Two-dimensional BC¹⁰⁺ at a bond length of 0.6, odd in x: finding a lower bound with a short, complete proof

An electron moves in the xz plane around two fixed nuclei on the z axis: A, of charge 6, at z = −0.3, and B, of charge 5, at z = 0.3. Its distances are a from A and b from B. E is the lowest level that is odd in x. In atomic units, without the constant Coulomb energy between A and B,
  H = −∇²/2 + V, with V = −6/a − 5/b.
A large variational calculation gives E ≈ −16.54454 (computed), and the continuum for this symmetry starts at 0. The task is to prove a lower bound without a basis set.

The configurations are |a − b| ≤ 0.6 ≤ a + b. Let c = (a² + b² − 0.36)/(2ab), the cosine of the angle between the directions to A and B. The lowest state is unique and has no nodes beyond those that its symmetry forces, so it is χ times a function of a and b, where χ = x. As ∇²χ = 0, ∇²(χf) = χΔf, where Δf = ∇²f + 2∇χ·∇f/χ. Then
  |∇a|² = 1, |∇b|² = 1, ∇a·∇b = c, Δa = 3/a, Δb = 3/b.

The local energy of φ = χ exp(−S) is
  W = Hφ/φ = V + ΔS/2 − |∇S|²/2.
For any state ψ of this form, integration by parts gives ⟨ψ|H − W|ψ⟩ = ∫|∇ψ − ψ∇φ/φ|²/2 ≥ 0, so E ≥ inf W (Barta's inequality). Here S must be finite inside the region. It may have cusps, but no kink across a line, which would add a delta function to W. To be checked by hand, the proof must be short, so allow at most 30 terms in the numerator of W minus a constant, as one fraction in a and b. Limits are for ε → 0⁺. Proved bounds are rounded outwards.

A beam search adds simple terms to S one at a time, within that limit, with constants sized from the variational calculation. At each step it keeps up to three forms of S, judged by their gap to the computed E and the length of the numerator, and in all it tries about 100. The steps below retrace the start of the winning form, and show in hindsight that all but the last fall short of the final bound. Each new term is compared with others that are picked afterwards, from those that do clearly worse, or from the best few of those that are too long for the search.

Start with S = αa + βb, for which
  W = 3(α − 4)/(2a) + (3β − 10)/(2b) − α²/2 − β²/2 − αβc.
A search over simple configurations finds a few that bound inf W from above.
  At a = ε, b = 0.6 + ε (at A), εW tends to C₁ = 3α/2 − 6, which must not be negative.
  At a = 0.8, b = 0.2 (on the axis, on the side of B), W is W₁ = −α²/2 − αβ − β²/2 + 15α/8 + 15β/2 − 65/2.
So inf W ≤ W₁ + 15C₁/4 = −α²/2 − αβ − β²/2 + 15α/2 + 15β/2 − 55 = −215/8 − (2α + 2β − 15)²/8. Whatever the coefficients, that is at most −26.

Some candidates for a term γf, with all the coefficients optimized (computed):
  f | terms in the numerator | best γ | inf W
  ln(0.3 + ab) | 20 | 1.6 | −19.4
  ab/(0.5 + ab) | 32 | 3.1 | −20.1
  (a − b)² | 15 | −1.1 | −17.0
  b/(0.5 + a) | 21 | −2.0 | −23.1
The winning form has f = (a − b)², for which Δf = 16 − 6a/b − 6b/a − 4c, so that S = αa + βb + γ(a − b)².
The winning form has one more term, ln(0.5 + a + b), which raises inf W to about −16.77 (computed). But no short proof is found beyond this step, so stop here.
This step's optimum has α ≈ 3.09, β ≈ 2.16 and γ ≈ −1.08. To leave room to round the coefficients, aim for E ≥ −17.1. No short proof of that is found, so settle for E ≥ −17.2. The best bound proved along the way is E ≥ −16.9, with S = 17a/5 + 12b/5 − 11(a − b)²/10 − 2 ln(0.5 + a + b)/5, but its proof is not short enough to check by hand.

Round the coefficients to fractions one at a time, optimizing the rest again. Repeat with larger denominators, and keep the shortest proof found. With S = 3a + 11b/5 − 16(a − b)²/15,
  ∂S/∂a = 3 − 32(a − b)/15
  ∂S/∂b = 11/5 + 32(a − b)/15
  ΔS = 9/a + 33/(5b) − 256/15 + 32a/(5b) + 32b/(5a) + 64c/15
Multiply W + 17.2 by D = 11250ab, which is positive, one part at a time:
  D(V + 17.2) = −56250a − 67500b + 193500ab
  DΔS/2 = −4320 + 37125a + 50625b + 48000a² − 96000ab + 48000b²
  D|∇S|²/2 = 25ab(45 − 32a + 32b)² + (33 + 32a − 32b)(45 − 32a + 32b)(−9 + 25a² + 25b²) + 25ab(33 + 32a − 32b)²
    = −13365 − 3456a + 3456b + 46341a² + 59418ab + 46341b² + 9600a³ − 28800a²b + 28800ab² − 9600b³ − 25600a⁴ + 102400a³b − 153600a²b² + 102400ab³ − 25600b⁴
  N = D(W + 17.2) = 9045 − 15669a − 20331b + 1659a² + 38082ab + 1659b² − 9600a³ + 28800a²b − 28800ab² + 9600b³ + 25600a⁴ − 102400a³b + 153600a²b² − 102400ab³ + 25600b⁴
Put a = 3/5 − 3v/5 + w and b = 3v/5 + w, with 0 ≤ v ≤ 1 and w ≥ 0. Then
  25N = 37125 − 109566v − 279000w + 1055700v² + 1035000w² − 2239488v³ + 1327104v⁴
    Its terms come closest to cancelling near v = 0.81, w = 0.14, so try simple squares, including some that are small there, and choose among them by linear programming:
    = 10v²(4 − 5v)²(4900 + 163v) + 4386(2 − 15w)² + 18261(1 − v)(2 − 5v + 3v²)²/4 + 1320(1 − 6w)² + 11000v²(1 − v²) + 1923v²/4 + 630w² + 1215v³/4 + 1037v⁴/4 + 1349v⁵/4
In the final forms, every term is a product of squares and of factors that are nonnegative in the allowed ranges, so W ≥ −17.2 everywhere, and E ≥ −17.2.